A sum of squares for two coupled anharmonic coordinates

(a) A particle in two dimensions has H = −∇² + V with V = 4x⁴ + y⁴/4 + 2xy² + y²/4 (ħ²/2m = 1). E₀ is its lowest energy. Enclose E₀ between a sum of squares and a Gaussian.
(b) As in (a), with V = 4x⁴ + 2y⁴ + 2xy² + y²/4.
(c) As in (a), with V = 4x⁴ + 4y⁴ + 2xy² + y²/4.

Bounds are rounded outwards (lower ones down, upper ones up). Gaps and percentages come from the rounded numbers as printed.

(a) For any real vector field W, H = ΣAᵢ†Aᵢ + U with Aᵢ = ∂ᵢ + Wᵢ and U = V + div W − |W|². So E₀ ≥ min U.

W = (x/2, y/2) has div W = 1 and |W|² = x²/4 + y²/4, so
  U = 4x⁴ + y⁴/4 + 2xy² − x²/4 + 1
    = 4(x² − y²/6 − 3/32)² + (5/36)(y² + 3x/5 − 57/20)² + (4/3)(xy + 11y/16)² + (9/20)(x + 19/36)² + 7y²/192 − 665/2304
and E₀ ≥ −665/2304 > −0.29.

W = (x, 0) has div W = 1 and |W|² = x², so
  U = 4x⁴ + y⁴/4 + 2xy² − x² + y²/4 + 1
    = 4(x² − 7y²/48 − 5/24)² + (95/576)(y² + 96x/95 − 2)² + (7/6)(xy + 5y/7)² + (142/285)(x + 95/142)² + y²/14 − 4/71
and E₀ ≥ −4/71 > −0.06.

W = (4x/3 + 1/3, y/6) has div W = 3/2 and |W|² = 16x²/9 + y²/36 + 8x/9 + 1/9, so
  U = 4x⁴ + y⁴/4 + 2xy² − 16x²/9 + 2y²/9 − 8x/9 + 25/18
    = 4(x² − y²/12 − 11/36)² + (2/9)(y² + 3x/2 − 35/24)² + (2/3)(xy + y)² + (1/6)(x + 1/4)² + 115/216
and E₀ ≥ 115/216 > 0.53.

W = (y²/2 + 2x, y/2) has div W = 5/2 and |W|² = y⁴/4 + 2xy² + 4x² + y²/4, so
  U = 4x⁴ − 4x² + 5/2
    = 4(x² − 1/2)² + 3/2
and E₀ ≥ 3/2 = 1.5.

Upper bound. Let ψ² be Gaussian with variances (α, β) and mean (x₀, 0), so that its kinetic energy is 1/(4α) + 1/(4β). Here ⟨V⟩ = 4x₀⁴ + 24x₀²α + 12α² + 3β²/4 + 2x₀β + β/4. With α = 1/5, β = 3/5 and x₀ = −1/5, E₀ ≤ (5/4 + 5/12) + (424/625 + 27/100 − 6/25 + 3/20) = 9469/3750 < 2.53.

So 1.50 ≤ E₀ ≤ 2.53, a gap of 37% of the zero-point energy (2.75). Numerically (uncertified) E₀ ≈ 2.360. On the same scale the lower bounds −0.29, −0.06, 0.53 and 1.50 miss it by 96%, 88%, 67% and 31%, and the upper by 6.2%.

(b) W = (x, y) has div W = 2 and |W|² = x² + y², so
  U = 4x⁴ + 2y⁴ + 2xy² − x² − 3y²/4 + 2
    = 4(x² − 1/4)² + 2(y² + x/2 − 3/16)² + (1/2)(x + 3/8)² + 103/64
and E₀ ≥ 103/64 > 1.60.

W = (3x/2 + 1/4, 5y/4) has div W = 11/4 and |W|² = 9x²/4 + 25y²/16 + 3x/4 + 1/16, so
  U = 4x⁴ + 2y⁴ + 2xy² − 9x²/4 − 21y²/16 − 3x/4 + 43/16
    = 4(x² − 35/96)² + 2(y² + x/2 − 21/64)² + (1/6)(x − 9/32)² + 8881/4608
and E₀ ≥ 8881/4608 > 1.92.

W = (y²/2 + 7x/4, 5y/4) has div W = 3 and |W|² = y⁴/4 + 7xy²/4 + 49x²/16 + 25y²/16, so
  U = 4x⁴ + 7y⁴/4 + xy²/4 − 49x²/16 − 21y²/16 + 3
    = 4(x² − y²/32 − 49/128)² + (447/256)(y² − 283/596)² + (1/4)(xy + y/2)² + 3y²/16 + 301/149
and E₀ ≥ 301/149 > 2.02.

Upper bound. Here ⟨V⟩ = 4x₀⁴ + 24x₀²α + 12α² + 6β² + 2x₀β + β/4. With α = 1/4, β = 1/4 and x₀ = 0, E₀ ≤ (1 + 1) + (3/4 + 3/8 + 1/16) = 51/16 < 3.19.

So 2.02 ≤ E₀ ≤ 3.19, a gap of 38% of the zero-point energy. Numerically (uncertified) E₀ ≈ 3.064. On the same scale the lower bounds 1.60, 1.92 and 2.02 miss it by 48%, 37% and 34%, and the upper by 4.1%.

(c) W = (3x/2, 3y/2) has div W = 3 and |W|² = 9x²/4 + 9y²/4, so
  U = 4x⁴ + 4y⁴ + 2xy² − 9x²/4 − 2y² + 3
    = 4(x² − 13/32)² + 4(y² + x/4 − 1/4)² + (3/4)(x + 1/3)² + 1541/768
and E₀ ≥ 1541/768 > 2.00.

W = (5x/3 + 1/6, 5y/3) has div W = 10/3 and |W|² = 25x²/9 + 25y²/9 + 5x/9 + 1/36, so
  U = 4x⁴ + 4y⁴ + 2xy² − 25x²/9 − 91y²/36 − 5x/9 + 119/36
    = 4(x² − 59/144)² + 4(y² + x/4 − 91/288)² + (1/4)(x + 11/72)² + 7703/3456
and E₀ ≥ 7703/3456 > 2.22.

W = (y²/2 + 3x/2, 3y/2) has div W = 3 and |W|² = y⁴/4 + 3xy²/2 + 9x²/4 + 9y²/4, so
  U = 4x⁴ + 15y⁴/4 + xy²/2 − 9x²/4 − 2y² + 3
    = 4(x² − 5/16)² + (15/4)(y² + x/15 − 4/15)² + (7/30)(x + 2/7)² + 1041/448
and E₀ ≥ 1041/448 > 2.32.

Upper bound. Here ⟨V⟩ = 4x₀⁴ + 24x₀²α + 12α² + 12β² + 2x₀β + β/4. With α = 1/5, β = 1/5 and x₀ = 0, E₀ ≤ (5/4 + 5/4) + (12/25 + 12/25 + 1/20) = 351/100 = 3.51.

So 2.32 ≤ E₀ ≤ 3.51, a gap of 35% of the zero-point energy. Numerically (uncertified) E₀ ≈ 3.407. On the same scale the lower bounds 2.00, 2.22 and 2.32 miss it by 41%, 35% and 32%, and the upper by 3.0%.